Forces and potentials from energy bounds for ¹A₁′ and ³E′ in two electrons on six charges 3/4 (triangle with its midpoints, R = 2.5 bohr)

Two electrons move in the continuum around fixed point charges: X(1), X(2) and X(3) form an equilateral triangle of side 2R, and X(4), X(5) and X(6) are the midpoints of the sides opposite them, in that order, where R = 2.5. In atomic units Ĥ = h₁ + h₂ + 1/r₁₂, with h = −∇²/2 − (3/4)/r_X(1) − (3/4)/r_X(2) − (3/4)/r_X(3) − (3/4)/r_X(4) − (3/4)/r_X(5) − (3/4)/r_X(6). Energies omit the Coulomb energy among the centres, 9·(9/16)/2.5 + 3·(9/16)/4.33 + 3·(9/16)/5 ≈ 2.752. The point group is D3h, with X(1) at (2.89, 0, 0) and X(4) at (−1.44, 0, 0) and the others placed by symmetry. In each of the sectors ¹A₁′ (totally symmetric) and ³E′ (transforming like x), the levels are E₀ ≤ E₁ ≤ …, with each multiplet counted once. What does an enclosure of E₀ prove about the exact state?

Bounds are rounded outwards (lower ones and ρ down, upper ones up), and the factor 2λ + 2c − s is rounded up. Relative widths come from the printed numbers.

Certified lower bounds on the levels of h include −1.7985 (1a₁′), −1.4434 (1e′), −1.1005 (2a₁′), −1.0907 (2e′) and −0.7771 (3e′). Their sums bound the levels of Ĥ, as the repulsion is positive. Bazley's projection, 1/r₁₂ ≥ (Q r₁₂ Q)⁻¹ with Q spanned by the pairs of 34 orbitals, restores part of it:

sector | some low configurations without repulsion | Bazley's E₀ ≥ | Bazley's E₁ ≥
¹A₁′ | (1a₁′)² −3.5970, 1a₁′ 2a₁′ −2.8990, (1e′)² −2.8868 | −3.1463 | −2.5674
³E′ | 1a₁′ 1e′ −3.2419, 1a₁′ 2e′ −2.8892, 1a₁′ 3e′ −2.5756 | −2.9235 | −2.5746

A normalized ψ of K correlated Gaussians has λ = ⟨Ĥ⟩ and r = (Ĥ − λ)ψ. Even with half its kinetic energy, h is certified to stay above −2.2. So with T the electrons' kinetic energy and any s > 0, Ĥ + c ≥ (T + s)/2 for c = 4.4 + s/2. Given ρ ≤ E₁ and μ ≥ ⟨r|(Ĥ + c)⁻¹|r⟩, the weighted Temple inequality bounds λ − E₀ by ε = μ(ρ + c)/(ρ − λ). Where Bazley's bound on E₀ is closer, ε is the distance to that. The part χ of ψ orthogonal to the exact state lies above ρ and has ⟨χ|Ĥ − E₀|χ⟩ ≤ ε, so ‖χ‖² ≤ b = ε/(ρ − λ) and ⟨χ|T|χ⟩ ≤ τ = 2ε + (2λ + 2c − s)b. By hydrogen's inequality ⟨χ|1/r|χ⟩ ≤ ‖χ‖‖∇χ‖, its 1/r₁₂ is at most √(bτ), and its Σ1/r over both electrons twice that. For an operator A ≥ 0, √⟨A⟩ obeys the triangle inequality, so the exact mean lies between the two values (√⟨ψ|A|ψ⟩ ± √⟨χ|A|χ⟩)², once the larger is divided by 1 − b. Each step is rounded outwards, with μ covering the rounding of λ, and each ± has one more unit in its last digit for the rounding of the root before it. Each Σ1/r is averaged over equivalent centres.

¹A₁′ has ρ = −2.568, s = 1 and c = 4.9. Some smaller bases give:

K | λ | μ | ε | b | τ | √(T in ψ) ± √τ | exact T
16 | −3.13342 | 0.00206 | 0.00850 | 0.0151 | 0.0554 | 0.848 ± 0.237 | [0.37, 1.20]
32 | −3.13416 | 0.000358 | 0.00148 | 0.00262 | 0.00962 | 0.8491 ± 0.0982 | [0.56, 0.90]
64 | −3.134294 | 5.26×10⁻⁵ | 0.000217 | 0.000384 | 0.00141 | 0.8492 ± 0.0377 | [0.65, 0.79]

At K = 128 (98 s), λ = −3.1343103 and μ = 5.97×10⁻⁶. Rounding up, ε = 0.0000246, b = 0.0000246/0.5663103 = 4.35×10⁻⁵, τ = 2·0.0000246 + 2.54·4.35×10⁻⁵ = 0.000160 and √(bτ) = 8.35×10⁻⁵.

A | mean in ψ | its root ± √(bound in χ) | exact mean | relative width
T | 0.72124 | 0.8493 ± 0.0128 | [0.699, 0.744] | 6.2%
1/r₁₂ | 0.401334 | 0.63351 ± 0.00915 | [0.389, 0.414] | 6.2%
Σ1/r_X(1) | 0.73688 | 0.8584 ± 0.0131 | [0.714, 0.760] | 6.2%
Σ1/r_X(4) | 1.15506 | 1.0747 ± 0.0131 | [1.126, 1.184] | 5.0%

³E′ has ρ = −2.575, s = 1 and c = 4.9. Some smaller bases give:

K | λ | μ | ε | b | τ | √(T in ψ) ± √τ | exact T
16 | −2.9167 | 0.00438 | 0.0068 | 0.0200 | 0.0730 | 0.953 ± 0.272 | [0.4, 1.6]
32 | −2.91836 | 0.00110 | 0.00514 | 0.0150 | 0.0549 | 0.954 ± 0.236 | [0.51, 1.44]
64 | −2.91874 | 0.000172 | 0.00117 | 0.00341 | 0.0125 | 0.954 ± 0.113 | [0.70, 1.15]

At K = 128 (100 s), λ = −2.918802 and μ = 2.29×10⁻⁵. Rounding up, ε = 0.000155, b = 0.000155/0.343802 = 0.000451, τ = 2·0.000155 + 2.97·0.000451 = 0.00165 and √(bτ) = 0.000863.

A | mean in ψ | its root ± √(bound in χ) | exact mean | relative width
T | 0.91056 | 0.9542 ± 0.0408 | [0.83, 1.00] | 19%
1/r₁₂ | 0.30424 | 0.5516 ± 0.0295 | [0.272, 0.338] | 22%
Σ1/r_X(1) | 0.76930 | 0.8771 ± 0.0417 | [0.69, 0.85] | 21%
Σ1/r_X(4) | 1.06786 | 1.0334 ± 0.0417 | [0.98, 1.16] | 17%

The total energy E is E₀ ∈ [λ − ε, λ] plus the centres' own [2.7522, 2.7523]. The virial theorem gives the force on a uniform stretch, −R dE/dR = E + ⟨T⟩:

state | E | E + ⟨T⟩ | dE/dR | the frame tends to
¹A₁′ | [−0.3822, −0.3820] | [0.3168, 0.3620] | [−0.145, −0.126] | expand
³E′ | [−0.1668, −0.1665] | [0.6632, 0.8335] | [−0.334, −0.265] | expand

The exact means are ordered (with overlapping ones in braces) as follows.
T: ¹A₁′ < ³E′
1/r₁₂: ³E′ < ¹A₁′
Σ1/r_X(1): {³E′, ¹A₁′}
Σ1/r_X(4): {³E′, ¹A₁′}